A local energy with a node for a linear rotor in an axial field

A linear rotor has H = L² + V with V = 2 cos θ + 2 cos²θ, in units of its rotational constant. E₀ < E₁ < … are its levels among functions of θ alone. Bound the excited level E₁.

Bounds are rounded outwards (lower ones down, upper ones up). Gaps and percentages come from the rounded numbers as printed.

Here ∇²ψ = ψ″ + ψ′ cot θ, with weight sin θ. With c = cos θ ∈ [−1, 1], V = 2c² + 2c.

Let ξ = P exp(−∫W dθ) have one node in 0 < θ < π. States that vanish at ξ's node form a subspace of codimension one, on which Barta's argument works on each side, so E₁ ≥ inf U with U = Hξ/ξ = V + div W − W² + (2WP′ − ∇²P)/P and div W = W′ + W cot θ. W is chosen to cancel the pole, and primes mean d/dθ.

Take P = c + 1/2 and W = −(2/3) sin θ. Then
  2WP′ − ∇²P = −4c²/3 + 2c + 4/3 = (8/3 − 4c/3)(c + 1/2)
  V + div W − W² = 22c²/9 + 2c/3 − 4/9
  U = 22c²/9 − 2c/3 + 20/9
  U − 13/6 = 22c²/9 − 2c/3 + 1/18 = 2(c − 1/6)² + 4c²/9 ≥ 0
so E₁ ≥ 13/6 > 2.16.

Upper bound. The eigenvalues of H on any two-dimensional subspace, its Ritz values, lie above E₀ and E₁ in turn. Take φ = 1 and the orthogonal χ = c. Matrix elements are taken as (g, Hh) = ∫(g′h′ + Vgh). Averaging over the normalized measure, ⟨cⁿ⁺²⟩/⟨cⁿ⟩ = (n + 1)/(n + 3) and odd moments vanish, so ⟨c²⟩ = 1/3 and ⟨c⁴⟩ = 1/5. Then
  (φ, Hφ) = ⟨2c² + 2c⟩ = 2/3
  (φ, Hχ) = ⟨2c³ + 2c²⟩ = 2/3
  (χ, Hχ) = ⟨2c⁴ + 2c³ − c² + 1⟩ = 2/5 − 1/3 + 1 = 16/15
  ‖χ‖² = ⟨c²⟩ = 1/3
The Ritz values solve (E − 2/3)(E − 16/5) = 4/3, so E₀ ≤ 29/15 − √((19/15)² + 4/3) = 29/15 − √661/15 < 0.22 and E₁ ≤ 29/15 + √((19/15)² + 4/3) = 29/15 + √661/15 < 3.65.

So 2.16 ≤ E₁ ≤ 3.65, a gap of 49% of the spacing E₁ − E₀ (3.06). Numerically (uncertified) E₁ ≈ 3.275. On the same scale the lower bound misses it by 36%, and the upper by 12%.